¹²B in the p3/2–p1/2 shell model with a contact force, spin 2

¹²B is modelled as three protons and five neutrons outside an inert ⁴He core, in the finite basis of the orbits 0p3/2 and 0p1/2 at ε = 0 and 3 MeV. They interact only through the contact force −C b³ δ(r₁ − r₂), for oscillator orbitals of length b, with C = 70 MeV for pairs of isospin 0 and 50 MeV for isospin 1. Bound E, the lowest of the 9 levels with spin I = 2.

Bounds are rounded outwards (lower ones down, upper ones up). Gaps come from the printed numbers, and each set of other percentages is rounded to sum to 100%, counting any unlisted rest.

Diagonal elements of the interaction V, in MeV:
p3/2–p3/2, J = 0…3: −2.65, −2.22, −0.53, −2.22
p3/2–p1/2, J = 1, 2: −3.70, −2.22 (T = 0) and 0, −1.06 (T = 1)
p1/2–p1/2, J = 0, 1: −1.32, −1.85
Between J = 0 pairs in p3/2, p1/2, V ≈ [−2.65, −1.87; −1.87, −1.32].

Average over all determinants of protons (p3/2)³, neutrons (p3/2)⁴ (p1/2)¹. Pair counts times means of the unrounded V, isospin 0 then 1, are 7.5·(−2.2223) + 13.5·(−0.8819) for p3/2–p3/2 and 1.5·(−2.7778) + 5.5·(−0.6614) for p3/2–p1/2. With Σε = 3, this centroid, taken without regard to spin, is −33.38.

H is the sum over 28 pairs of V + (ε₁ + ε₂)/7, whose lowest eigenvalues, with their (J, T), are at least −5.280 (1, 0), −3.721 (0, 1), −2.223 (3, 0) and −1.794 (2, 0). So E ≥ 28·(−5.280) ≥ −147.84. By Yang's bound one pair state holds at most 8·6/(2·12) = 2 pairs, so filling the multiplets gives E ≥ 6·(−5.280) + 6·(−3.721) + 14·(−2.223) + 2·(−1.794) ≥ −88.72.

Minimizing ⟨H⟩ over two-body density matrices that obey necessary conditions gives a lower bound. Coupled to good angular momentum, the matrix has 15 entries, with ⟨I²⟩ = 6 (which fixes the spin only on average) and ⟨T²⟩ ≥ 2. D, Q and G require ⟨O†O⟩ ≥ 0 for O = aa, a†a† and a†a, and T1 and T2 require ⟨O†O + OO†⟩ ≥ 0 for a†a†a† and a†a†a, in blocks labelled by the rank and isospin of O. Where a row's optimum clearly violates a block not yet imposed, one is named. The last row gives up isospin averaging, to fix exactly Z = 3 valence protons.
conditions | blocks, largest size | E ≥ | gap | violated eigenvalue | time
D | 6, 3 | −73.33 | 705% | G(1, 0): −2.7 | 20 ms
DQ | 12, 3 | −40.12 | 108% | G(1, 0): −1.0 | 20 ms
DG | 14, 4 | −39.08 | 89% | Q(0, 1): −0.17 | 20 ms
DQG | 20, 4 | −36.74 | 47% | T2(1/2, 1/2): −0.081 | 20 ms
+T1 | 27, 5 | −36.61 | 45% | T2(3/2, 1/2): −0.068 | 30 ms
+T2 | 36, 17 | −36.37 | 41% | – | 70 ms
+sharp Z | 40, 33 | −34.47 | 6.5% | – | 0.1 s
From above, diagonalization (15 states, 20 ms) gives −34.11. So −34.47 ≤ E ≤ −34.11 MeV, with the lower bound from the +sharp Z row, whose own certificate isn't printed. Gaps to that upper bound are shares of 5.56 MeV, the depth of V's lowest eigenvalue.

In the trial state, the DQG certificate's squares make up its gap of 2.63 MeV (G 49%, Q 46%, D 5%). Of its 8 G blocks, this matters most. Listed, from unrounded values, are the lowest eigenvalue at the DQ optimum, the MeV lost if the block is dropped, its squares' value in the trial state, and the main transitions in its leading square.
block | eigenvalue | loss | value | transitions
(1, 0) | −1.00 | 3.3 | 1.27 | 71% p1/2→p3/2, 12% p1/2→p1/2, 11% p3/2→p1/2

The orbits' occupations (uncertified), and the number of pairs in the fullest J = 0 isotriplet:
optimum | p3/2 | p1/2 | pairs
DQ | 6.00 | 2.00 | 4.50
DQG | 6.16 | 1.84 | 2.04
+T1 | 6.04 | 1.96 | 1.84
+T2 | 6.19 | 1.81 | 1.95
diagonalization | 6.73 | 1.27 | 2.14

The lowest level of each of these spins, with the same H, has these two lower bounds and upper bound:
I | DQG | +T2, proton number fixed exactly | E ≤
0 | −39.15 | −34.72 | −34.51
1 | −38.44 | −35.79 | −35.50
2 | −36.74 | −34.47 | −34.11
3 | −34.11 | −31.93 | −31.91
4 | −30.27 | −27.20 | −27.19
Above the I = 1 level, I = 0 lies at 0.78 to 1.28, I = 2 lies at 1.03 to 1.68 and I = 3 lies at 3.57 to 3.88 MeV, and I = 4 lies above it too.